Replacing the long-range repulsion in a C₁₂H₁₂ hydrocarbon with one octagon by a short-range lower bound

The molecule is C₁₂H₁₂, with the SMILES C=C1C=CC(=C)C(=C)C(=C)C=C1. Its 12 carbons, numbered in that order, have one π orbital each, and the 12 bonds are 1–2–3–4–5–6, 7–8, 9–10, 11–12, 2–12, 5–7, 7–9 and 9–11. The Hamiltonian is H = −t Σ hᵢⱼ + U Σ nᵢ↑nᵢ↓ + Σ Vᵢⱼ(nᵢ − 1)(nⱼ − 1), where hᵢⱼ = Σσ (c†ᵢσ cⱼσ + h.c.) hops along a bond. Here t = 2.4 eV and U = 11.26 eV. The geometry is idealized as flat, with bonds of 1.4 Å, regular rings and radial bonds from the rings. The last sum has each pair of atoms once. At r Å apart, Vᵢⱼ is Ohno's form U/√(1 + (Ur/14.4)²) rounded to 0.01 eV, which at the shortest distances gives 7.59 eV at 1.40 Å, 5.42 eV at 2.33 Å and 5.17 eV at 2.472 Å.

E₀ is the lowest energy of this finite Pariser–Parr–Pople model with 12 π electrons. How much of the repulsion can a short-range model keep, while staying below it as an operator?

Bounds are rounded outwards (lower ones down, upper ones up), and the uniform repulsion W is rounded down. Errors come from the printed numbers.

Up to one-body terms the repulsion is ½Σᵢⱼ Vᵢⱼnᵢnⱼ, with Vᵢᵢ = U. Some of its rows are:
atom 1: 11.26, 7.59, 5.42, 3.67, 2.95, 2.36, 2.76, 2.19, 2.95, 2.36, 3.67, 5.42
atom 2: 7.59, 11.26, 7.59, 4.99, 3.98, 2.95, 3.72, 2.76, 3.98, 2.95, 4.99, 7.59
atom 3: 5.42, 7.59, 11.26, 7.59, 4.99, 3.67, 3.98, 2.95, 3.72, 2.76, 3.98, 4.99
atom 4: 3.67, 4.99, 7.59, 11.26, 7.59, 5.42, 4.99, 3.67, 3.98, 2.95, 3.72, 3.98
atom 5: 2.95, 3.98, 4.99, 7.59, 11.26, 7.59, 7.59, 5.42, 4.99, 3.67, 3.98, 3.72
atom 6: 2.36, 2.95, 3.67, 5.42, 7.59, 11.26, 5.42, 5.17, 3.67, 3.04, 2.95, 2.76

Put xᵢ = nᵢ − 1, so that Σxᵢ = 0; all eigenvalues below are on such neutral vectors. If V − W is positive semidefinite on them, dropping ½x·(V − W)x can only lower the energy. This is Onsager's argument, and it leaves the repulsion W and a one-body potential. The simpler model's ground state, tried in the full H, also gives an upper bound. A uniform on-site W can be as large as V's least eigenvalue, 1.648 eV, whose charge pattern is (0.06, −0.27, 0.24, −0.28, 0.43, −0.12, −0.49, 0.17, 0.43, −0.12, −0.28, 0.24). With W = 1.64 eV, the dropped term's mean in H's numerical ground state is spread over V's eigenvectors as follows.

eigenvalue v | ⟨x²⟩ along it | ½(v − 1.64)⟨x²⟩
1.648 | 0.6839 | 0.003
2.079 | 0.6190 | 0.136
2.265 | 0.6410 | 0.200
3.561 | 0.5476 | 0.526
3.626 | 0.4930 | 0.490
4.783 | 0.4463 | 0.701
5.808 | 0.2589 | 0.540
7.197 | 0.1730 | 0.481
7.909 | 0.1998 | 0.626
15.277 | 0.0619 | 0.422
18.811 | 0.0716 | 0.615

A small semidefinite program then chooses, for each of three ranges, a W that is positive semidefinite on neutral vectors and makes that mean nearly least, and V − W ⪰ 0 is checked exactly after rounding. The table has one entry of each symmetry class where some W isn't 0.

atom or pair | V | W on-site | W up to one bond | W up to two bonds
1 | 11.26 | 5.74 | 4.17 | 7.32
2 | 11.26 | 0.24 | 2.48 | 6.43
3 | 11.26 | 2.26 | 5.54 | 6.05
4 | 11.26 | 2.78 | 4.67 | 6.07
5 | 11.26 | 0.15 | 2.30 | 5.55
6 | 11.26 | 5.08 | 3.89 | 6.81
7 | 11.26 | 1.64 | 5.23 | 3.17
8 | 11.26 | 2.55 | 5.45 | 3.13
1–2 | 7.59 | 0 | −0.06 | 3.51
2–3 | 7.59 | 0 | 0.97 | 2.93
3–4 | 7.59 | 0 | 2.22 | 2.52
4–5 | 7.59 | 0 | 0.63 | 2.80
5–6 | 7.59 | 0 | −0.02 | 2.73
5–7 | 7.59 | 0 | 1.21 | 1.40
7–8 | 7.59 | 0 | 2.22 | −0.23
1–3 | 5.42 | 0 | 0 | 1.42
2–4 | 4.99 | 0 | 0 | 0.53
3–5 | 4.99 | 0 | 0 | 0.53
3–12 | 4.99 | 0 | 0 | 0.63
4–6 | 5.42 | 0 | 0 | 1.44
4–7 | 4.99 | 0 | 0 | 0.41
5–8 | 5.42 | 0 | 0 | −0.08
5–9 | 4.99 | 0 | 0 | 0.31
6–7 | 5.42 | 0 | 0 | −0.10

Each interacting model's energy is certified by Barta's inequality in Lieb's cone of spin-reflection-positive states, in about 7.5 s. The best determinant found, which breaks spin symmetry with |n↑ − n↓| up to 0.57, gives −23.090 eV, which is 1.932 eV above the last row's upper bound. Errors are measured from that bound, as shares of this correlation energy.

W | largest eigenvalue of V − W | dropped term's mean in H's state | Σ⟨nᵢ↑nᵢ↓⟩ in the simpler model | E₀ ≥ | E₀ ≤ | lower bound's error
none (Hartree) | 18.81 | 8.180 | 3.00 | −35.331 | −22.478 | 534%
uniform on-site | 17.17 | 4.740 | 2.63 | −30.716 | −23.763 | 295%
on-site | 16.49 | 3.194 | 2.36 | −28.803 | −24.238 | 196%
up to one bond | 13.56 | 1.618 | 2.28 | −26.851 | −24.736 | 95%
up to two bonds | 9.70 | 0.768 | 2.17 | −25.849 | −24.953 | 43%
all of V | 0.00 | 0.000 | 2.10 | −25.023 | −25.022 | –

Cutting V off in the fluctuations x, while keeping the one-body potential, isn't safe. Taking U alone or U and the bonds' Vᵢⱼ as W leaves least eigenvalues of −9.61 and −9.68 eV in V − W, and gives energies of about −14.447 and −32.758 eV, the first of which is above E₀.